A particle in a polyiamond of 46 triangles

·· ·· ·· ▲A ·· ▲B ·· ▲C ·· ··
·· ▼D ▲E ▼F ▲G ▼H ▲I ▼J ▲K ▼L
▼M ▲N ▼O ▲P ▼Q ▲R ▼S ▲T ▼U ▲V
▲W ▼X ▲Y ▼Z ▲a ▼b ▲c ▼d ▲e ··
·· ▲f ▼g ▲h ▼i ▲j ▼k ▲l ▼m ··
·· ·· ▲n ▼o ▲p ▼q ▲r ▼s ▲t ··

These equilateral triangles of side 1 are joined along their common edges. Bound the lowest eigenvalue λ₁ of the continuum −∇² with hard walls. Then enclose the next levels.

Bounds are rounded outwards (lower ones down, upper ones up), and the tabulated levels μ are rounded down. Gaps and ratios come from the printed bounds.

The area is 23√3/2, so Faber–Krahn gives λ₁ ≥ 0.9121. Along the three lattice directions, chord lengths ℓ are at most (6, 6, 5) in R and b; (6, 5, 5) in G, Q, a and c; (5, 5, 5) in P and Z. Each chord costs at least π²/ℓ², |∇ψ|² is 2/3 of the three squared derivatives' sum, and no triangle, listed or not, has a smaller Σ1/ℓ² than the first, so λ₁ ≥ (2π²/3)(1/36 + 1/36 + 1/25) ≥ 0.6287.

Crouzeix–Raviart functions are linear on each triangle and match only at edge midpoints. Their lowest level μ obeys μu = 16u − 4s, where s sums u over the other edges of an edge's two triangles. By Collatz–Wielandt, the largest s/u for any positive u on the 56 inner edges bounds μ from below:

edge | u | s | s/u ≤
AF | 24 | 39 + 50 = 89 | 3.709
BH | 28 | 53 + 50 = 103 | 3.679
CJ | 20 | 44 + 30 = 74 | 3.700
DE | 24 | 39 + 48 = 87 | 3.625
EF | 39 | 24 + 24 + 48 + 50 = 146 | 3.744
EO | 48 | 24 + 39 + 48 + 69 = 180 | 3.750
FG | 50 | 24 + 39 + 53 + 72 = 188 | 3.760
GH | 53 | 28 + 50 + 72 + 50 = 200 | 3.774
GQ | 72 | 50 + 53 + 82 + 86 = 271 | 3.764
HI | 50 | 28 + 53 + 44 + 64 = 189 | 3.780
IJ | 44 | 20 + 50 + 64 + 30 = 164 | 3.728
IS | 64 | 50 + 44 + 81 + 66 = 241 | 3.766
JK | 30 | 20 + 44 + 17 + 31 = 112 | 3.734
KL | 17 | 30 + 31 = 61 | 3.589
KU | 31 | 30 + 17 + 47 + 21 = 115 | 3.710
MN | 24 | 48 + 39 = 87 | 3.625
NO | 48 | 48 + 24 + 39 + 69 = 180 | 3.750
NX | 39 | 24 + 48 + 24 + 50 = 146 | 3.744
OP | 69 | 48 + 48 + 82 + 82 = 260 | 3.769
PQ | 82 | 72 + 69 + 82 + 86 = 309 | 3.769
PZ | 82 | 69 + 82 + 72 + 86 = 309 | 3.769
QR | 86 | 72 + 82 + 81 + 90 = 325 | 3.780
RS | 81 | 64 + 86 + 90 + 66 = 306 | 3.778
Rb | 90 | 86 + 81 + 90 + 83 = 340 | 3.778
ST | 66 | 64 + 81 + 47 + 57 = 249 | 3.773
TU | 47 | 31 + 66 + 57 + 21 = 175 | 3.724
Td | 57 | 66 + 47 + 65 + 37 = 215 | 3.772
UV | 21 | 31 + 47 = 78 | 3.715
WX | 24 | 39 + 50 = 89 | 3.709
XY | 50 | 39 + 24 + 72 + 53 = 188 | 3.760
YZ | 72 | 82 + 50 + 53 + 86 = 271 | 3.764
Yg | 53 | 50 + 72 + 27 + 49 = 198 | 3.736
Za | 86 | 82 + 72 + 90 + 81 = 325 | 3.780
ab | 90 | 90 + 86 + 81 + 83 = 340 | 3.778
ai | 81 | 86 + 90 + 63 + 67 = 306 | 3.778
bc | 83 | 90 + 90 + 65 + 68 = 313 | 3.772
cd | 65 | 57 + 83 + 68 + 37 = 245 | 3.770
ck | 68 | 83 + 65 + 61 + 48 = 257 | 3.780
de | 37 | 57 + 65 + 17 = 139 | 3.757
em | 17 | 37 + 25 = 62 | 3.648
fg | 27 | 53 + 49 = 102 | 3.778
gh | 49 | 53 + 27 + 63 + 40 = 183 | 3.735
hi | 63 | 81 + 49 + 40 + 67 = 237 | 3.762
ho | 40 | 49 + 63 + 17 + 22 = 151 | 3.775
ij | 67 | 81 + 63 + 61 + 47 = 252 | 3.762
jk | 61 | 68 + 67 + 47 + 48 = 230 | 3.771
jq | 47 | 67 + 61 + 25 + 24 = 177 | 3.766
kl | 48 | 68 + 61 + 25 + 27 = 181 | 3.771
lm | 25 | 17 + 48 + 27 = 92 | 3.680
ls | 27 | 48 + 25 + 17 + 12 = 102 | 3.778
no | 17 | 40 + 22 = 62 | 3.648
op | 22 | 40 + 17 + 25 = 82 | 3.728
pq | 25 | 47 + 22 + 24 = 93 | 3.720
qr | 24 | 47 + 25 + 17 = 89 | 3.709
rs | 17 | 27 + 24 + 12 = 63 | 3.706
st | 12 | 27 + 17 = 44 | 3.667

So μ ≥ 16 − 4×189/50 = 22/25, from HI. Liu's bound 1/λ₁ ≤ 1/μ + (0.1893h)² allows for what such functions miss on triangles of side h. With h = 1 it gives λ₁ ≥ 0.8530. From above, take a continuous piecewise linear ψ with these values on the lattice with h = 1/2, where dots lie on the wall:

                 ·       ·       ·
               ·   ·   ·   ·   ·   ·
     ·   ·   ·   2   ·   3   ·   2   ·   ·   ·
       ·   2   5   7   8   7   6   4   1   ·
 ·   ·   ·   7  11  13  13  11   8   4   ·
   ·   2   7  12  16  17  16  12   6   2   ·
     ·   5  11  16  19  19  16  10   ·   ·   ·
   ·   2   7  13  18  20  19  14   7   ·
 ·   ·   ·   8  14  18  18  15  10   4   ·
       ·   3   8  13  15  14  11   6   ·
     ·   ·   ·   7  10  11   9   6   ·
           ·   2   4   5   5   4   2   ·
         ·   ·   ·   ·   ·   ·   ·   ·   ·

With Σψ² = 7730 and Σψψ′ = 21461 over neighbouring pairs, λ₁ ≤ 32(23190 − 21461)/(23190 + 21461) ≤ 1.240. On finer meshes, the same two methods give:

h | edges | μ | lower | upper | gap/upper | time
1/2 | 250 | 1.061 | 1.051 | 1.232 | 15% | 10 ms
1/4 | 1052 | 1.107 | 1.104 | 1.175 | 6.0% | 20 ms
1/8 | 4312 | 1.125 | 1.124 | 1.154 | 2.6% | 60 ms
1/16 | 17456 | 1.1332 | 1.133 | 1.145 | 1.0% | 1.5 s (also bounding λ₂ to λ₉)

The finest mesh also proves λ₂ ≥ ρ = 2.63. For a normalized trial state u of energy Λ < ρ and a field σ with div σ = −Λu, let η² = ∫|σ − ∇u|². Lehmann–Goerisch gives 1/λ₁ ≤ 1/Λ + ρη²/(Λ²(ρ − Λ)).

degree | triangles | η² | lower | upper Λ | gap/upper | time
2 | 184 | 0.023 | 1.115 | 1.155 | 3.5% | 10 ms
4 | 184 | 0.0059 | 1.132 | 1.143 | 0.96% | 20 ms
2 | 388, graded | 0.00286 | 1.1363 | 1.1414 | 0.45% | 20 ms
4 | 592, graded | 2.72×10⁻⁵ | 1.138879 | 1.1389278 | 0.0043% | 90 ms

With λ₆ ≥ 5.6 and five trial states of degree 4, the matrix form of the same bound gives:

level | Liu, h = 1/16 | lower | upper | upper over λ₁'s
2 | 2.638 | 2.64857 | 2.64876 | 2.33
3 | 2.953 | 2.97070 | 2.97106 | 2.61
4 | 4.692 | 4.7134 | 4.7146 | 4.14
5 | 5.077 | 5.0965 | 5.0984 | 4.48